Chiral 4-state clock chain, with J₁, J₂, D₁ and D₂

An infinite chain has angles φ that are multiples of 90°. The energy is the sum over i of w = J₁·cos(φᵢ − φᵢ₋₁) + J₂·cos(φᵢ − φᵢ₋₂) + D₁·cos(φᵢ − φᵢ₋₁ − 90°) + D₂·cos(φᵢ − φᵢ₋₂ − 90°). Bound the least energy per site, E₀, over all sequences, for (J₁, J₂, D₁, D₂) = (−1, −1, 2, −2), (2, −3, 3, 4) and (4, 5, −2, 3).

Only the turns φᵢ − φᵢ₋₁ matter. Write each as a digit, in units of 90°. A sequence is a walk v → v′ on 4 states, the last symbol, and w(x) is the cost of appending x. For any function u, u(v′) − u(v) telescopes, so E₀ ≥ min [w + u(v′) − u(v)] over all steps. Any cycle's mean cost is an upper bound, and the best u reaches the minimum mean cycle.

For (−1, −1, 2, −2), no step is cheaper than appending 3 to 2, so E₀ ≥ −2 − 2 = −4. Howard's policy iteration chooses one step p from each state, at first the cheapest. It keeps the best cycle, reroutes the states that miss it, and solves u(v) = w − (cycle mean) + u(v′) along p. The next round takes the steps of least w + u(v′). The table gives each round's p, after rerouting, and its u.

v | w(0) | w(1) | w(2) | w(3) | p₁ | u₁
0 | −2 | 0 | 2 | 0 | 1 | 7/2
1 | −3 | 3 | 3 | −3 | 3 | 1
2 | 0 | 4 | 0 | −4 | 3 | 0
3 | 1 | 1 | −1 | −1 | 2 | 3/2

Round 1: repeating (32) gives E₀ ≤ −5/2. Take u = u₁. Then no excess Δ = w + u(v′) − u(v) + 5/2 is negative:

v | u | Δ(0) | Δ(1) | Δ(2) | Δ(3)
0 | 7/2 | 1/2 | 0 | 1 | 1/2
1 | 1 | 2 | 11/2 | 9/2 | 0
2 | 0 | 6 | 15/2 | 5/2 | 0
3 | 3/2 | 11/2 | 3 | 0 | 3/2

Δ vanishes along 3 → 2 → 3, which repeats (23), so E₀ = (2D₂ − J₁ − D₁)/2 = −5/2. No other cycle ties. A cheapest fault, …(23) 3 (23)…, pays 3/2 on 3 → 3. Now vary D₂ alone. As E₀ is concave, certificates at the crossings and limits (not shown) prove the whole table.

a ground state | E₀ | range
(23) | (2D₂ − 1)/2 | D₂ ≤ −3/2
(0) | −2 | −3/2 ≤ D₂ ≤ 1/2
(03) | (−3 − 2D₂)/2 | D₂ ≥ 1/2

For (2, −3, 3, 4), no step is cheaper than appending 3 to 0, so E₀ ≥ −3 − 4 = −7.

v | w(0) | w(1) | w(2) | w(3) | p₁ | u₁
0 | −1 | 7 | 1 | −7 | 3 | 2
1 | 6 | 6 | −6 | −6 | 2 | −1
2 | 5 | −1 | −5 | 1 | 2 | 0
3 | −2 | 0 | 2 | 0 | 1 | 4

Round 1: repeating (2) gives E₀ ≤ −5. Take u = u₁. Then no excess Δ = w + u(v′) − u(v) + 5 is negative:

v | u | Δ(0) | Δ(1) | Δ(2) | Δ(3)
0 | 2 | 4 | 9 | 4 | 0
1 | −1 | 14 | 11 | 0 | 4
2 | 0 | 12 | 3 | 0 | 10
3 | 4 | 1 | 0 | 3 | 5

Δ vanishes along 2 → 2, which repeats (2), so E₀ = J₂ − J₁ = −5. No other cycle ties. A cheapest fault, …(2) 12 (2)…, pays 3 on 2 → 1. Now vary D₁ alone.

a ground state | E₀ | range
(1) | 3 + D₁ | D₁ ≤ −16
(12) | (D₁ − 10)/2 | −16 ≤ D₁ ≤ 0
(2) | −5 | 0 ≤ D₁ ≤ 4
(03) | (−6 − D₁)/2 | 4 ≤ D₁ ≤ 12
(3) | 3 − D₁ | D₁ ≥ 12

For (4, 5, −2, 3), no step is cheaper than appending 2 to 0, so E₀ ≥ −4 − 5 = −9.

v | w(0) | w(1) | w(2) | w(3) | p₁ | u₁
0 | 9 | 1 | −9 | −1 | 2 | 0
1 | 7 | −7 | −7 | 7 | 1 | 0
2 | −1 | −5 | 1 | 5 | 1 | 2
3 | 1 | 3 | −1 | −3 | 0 | 8

Round 1: repeating (1) gives E₀ ≤ −7. Take u = u₁. Then no excess Δ = w + u(v′) − u(v) + 7 is negative:

v | u | Δ(0) | Δ(1) | Δ(2) | Δ(3)
0 | 0 | 16 | 8 | 0 | 14
1 | 0 | 14 | 0 | 2 | 22
2 | 2 | 4 | 0 | 8 | 18
3 | 8 | 0 | 2 | 0 | 4

Δ vanishes along 1 → 1, which repeats (1), so E₀ = D₁ − J₂ = −7. No other cycle ties. A cheapest fault, …(1) 21 (1)…, pays 2 on 1 → 2. Now vary D₂ alone.

a ground state | E₀ | range
(23) | D₂ − 1 | D₂ ≤ −6
(1) | −7 | −6 ≤ D₂ ≤ 4
(12) | −3 − D₂ | D₂ ≥ 4